Delsarte–Yudin and Cohn–Woo three-point bounds for 9 particles on the sphere S² with the Riesz repulsion 1/r^(3/2)

N = 9 classical particles lie on the unit sphere in ℝ³, and r is the chord between two. The energy E sums 1/r^(3/2) over all 36 pairs, and E₀ is its minimum.

Bounds are rounded outwards (lower ones down, upper ones up). The percentages that pairs and triples leave or close come from the printed bounds.

With t = x·y = 1 − r²/2, a pair has f(t) = 1/(2 − 2t)^(3/4). The zonal polynomials of S² are P₁ = t, P₂ = (3t² − 1)/2, P₃ = (5t³ − 3t)/2, P₄ = (35t⁴ − 30t² + 3)/8, … By the addition theorem, each structure factor S_k = 1 + (2/9) Σ_pairs P_k(t) is a sum of squares. For h = Σ c_k P_k,
E = 40.5 c₀ − 4.5 h(1) + Σ_pairs (f − h) + 4.5 Σ_(k≥1) c_k S_k,
so E₀ ≥ 40.5 c₀ − 4.5 h(1) if h ≤ f and c₁, c₂, … ≥ 0.

Where should h touch f? The uniform moments are ⟨t^j⟩ = 0, 1/3, 0, 1/5, … If S₁ to S_m vanished, a particle's 8 partners would have Σ t^j = 9⟨t^j⟩ − 1 = −1, 2, −1, 4/5, … up to j = m. Rule m, the Gauss or Radau quadrature for these sums, puts w partners at each root t of a polynomial. As f's derivatives are nonnegative, its Hermite interpolant there is an h ≤ f. Each has c_k ≥ 0, and proves E₀ ≥ 4.5 Σ w f. The last column is the rule's own 1 + Σ w P_(m+1)(t), which no real configuration can make negative. All entries are calculated from the unrounded t and w.
m | polynomial | t (w) | f(t) | lower bound | S_(m+1)
1 | 8t + 1 | −1/8 (8) | 0.5443 | 19.59 | −2.8
2 | (t + 1)(7t − 1) | −1 (1.88), 1/7 (6.13) | 0.3536, 0.6675 | 21.380 | −2.1
3 | 5t² + 2t − 1 | −0.690 (3.39), 0.290 (4.61) | 0.4012, 0.7687 | 22.0697 | 0
The rule for m = 4 is the same. Rule 3 has S₅ = 3.8, S₆ = 1.2, S₇ = −0.71, S₈ = 1.0, S₉ = 0.57. Imposing S_k ≥ 0 up to k = 16 gives 22.1037.

For an explicit h of degree 3, round the nodes to −0.7, −0.7, 0.3, 0.3 (doubled where h is tangent). Calculated unrounded and shown to 6 decimals, f's divided differences are
order 0: 0.399384, 0.399384, 0.77697, 0.77697
order 1: 0.176199, 0.377585, 0.832467
order 2: 0.201386, 0.454882
order 3: 0.253495
h = 0.399384 + 0.176199(t + 0.7) + 0.201386(t + 0.7)² + 0.253495(t + 0.7)²(t − 0.3)
= 0.584139 + 0.475885t + 0.480232t² + 0.253495t³
= 0.744216 + 0.627982 P₁ + 0.320154 P₂ + 0.101398 P₃.
Here f − h = (t + 0.7)²(t − 0.3)² f⁽⁴⁾(ξ)/24 ≥ 0, h(1) = 1.79375 and E₀ ≥ 22.068.

Could real particles follow rule 3? Call its shells A, B. The polynomials ℓ_a = Σ ℓ_ak P_k that are 1 on shell a and 0 on the others are 0.2959 − 1.0206 P₁, 0.7041 + 1.0206 P₁. Sums of their products would be uniform averages, so a pair in shell c, at t, would carry 9 Σ ℓ_ak ℓ_bk P_k(t)/n_k − ℓ_a(1)δ_bc − ℓ_b(1)δ_ac triangles with the other sides a and b, where n_k = 1, 3 counts harmonics. The table uses the unrounded t and ℓ.
ab on c | Gram determinant | count
AA on A | −1.085 | 0.081
AB on A | 0.24 | 2.306
BB on A | 0.24 | 2.306
AA on B | 0.24 | 1.694
AB on B | 0.24 | 1.694
BB on B | 0.797 | 1.919
The count is positive, although a negative determinant forbids the triangle, for AA on A. About one particle, each of its B partners would see others at azimuthal cosines −0.845 (×1.694), 0.225 (×1.919), so (from the unrounded values) their structure factors on S¹ would start 0, 0, 0, 1.11, 4.35, −1.04, first negative at k = 6.

For three distinct particles x, y, z let u = x·y, v = x·z, p = y·z − uv and q = (1 − u²)(1 − v²). The zonal polynomials of the azimuths about x become Q₀ = 1, Q₁ = p, Q₂ = 2p² − q, Q₃ = 4p³ − 3pq, Q₄ = 8p⁴ − 8p²q + q², Q₅ = 16p⁵ − 20p³q + 5pq², … Averaged over triples, M_k[i, j] = 7⟨u^i v^j Q_k⟩ + ⟨u^(i+j) (1 − u²)^k⟩ is positive semidefinite, by the same addition theorem, and the Gram determinant requires q ≥ p². A semidefinite program adds this up to total degree D, and interval arithmetic verifies its bound.
D | moments | nearest shells t (w) with w > 0.06, uncertified | lower bound | seconds
6 | 22 | −0.74 (2.6), −0.42 (1), 0.3 (4.4) | no gain | 0.2
8 | 40 | −0.74 (2.6), −0.44 (0.8), −0.16 (0.2), 0.31 (4.3) | 22.1082 | 0.3
10 | 66 | −0.74 (2.4), −0.55 (0.9), 0.04 (1), 0.33 (3.6), 0.47 (0.1) | 22.1461 | 0.6
12 | 101 | …, −0.57 (0.8), −0.26 (0.2), 0.08 (0.9), 0.32 (3), 0.4 (0.7) | 22.15510 | 0.7
14 | 146 | …, −0.7 (1.7), −0.48 (0.6), 0.002 (0.7), 0.26 (1.7), 0.36 (2.3) | 22.156368 | 11
16 | 203 | …, −0.5 (0.7), −0.07 (0.2), 0.06 (0.6), 0.26 (1.4), 0.36 (2.5) | 22.1569338 | 19

The best of 1000 numerical descents has, numerically, the point group D3h and 2 kinds of site (6 + 3). Its pairs lie at t = −0.748 (×6), −0.710 (×6), −1/2 (×3), 0.009 (×3), 0.244 (×6), 0.355 (×12), where f = 0.3912, 0.3976, 0.4387, 0.5984, 0.7331, 0.8262 (at the unrounded t). Its verified energy gives 22.1569338 ≤ E₀ ≤ 22.1570230. Pairs alone leave 0.24% of the upper bound. Triples close 0% of that at D = 6, 8.4% at D = 8, 79.5% at D = 10, 96.4% at D = 12, 98.8% at D = 14 and 99.8% at D = 16, leaving 0.00040%.

At D = 10 the gain over pairs (uncertified) falls to 30% without q ≥ p², 30% without M₁, 26% without M₂ and 88% without M₄. It stays above 95% without any one of M₀, M₃ and M₅. At D = 16, no pair's slack can exceed the gap, so interval bounds on it show that a ground state has every r in [0.64, 0.69] or [0.94, 2].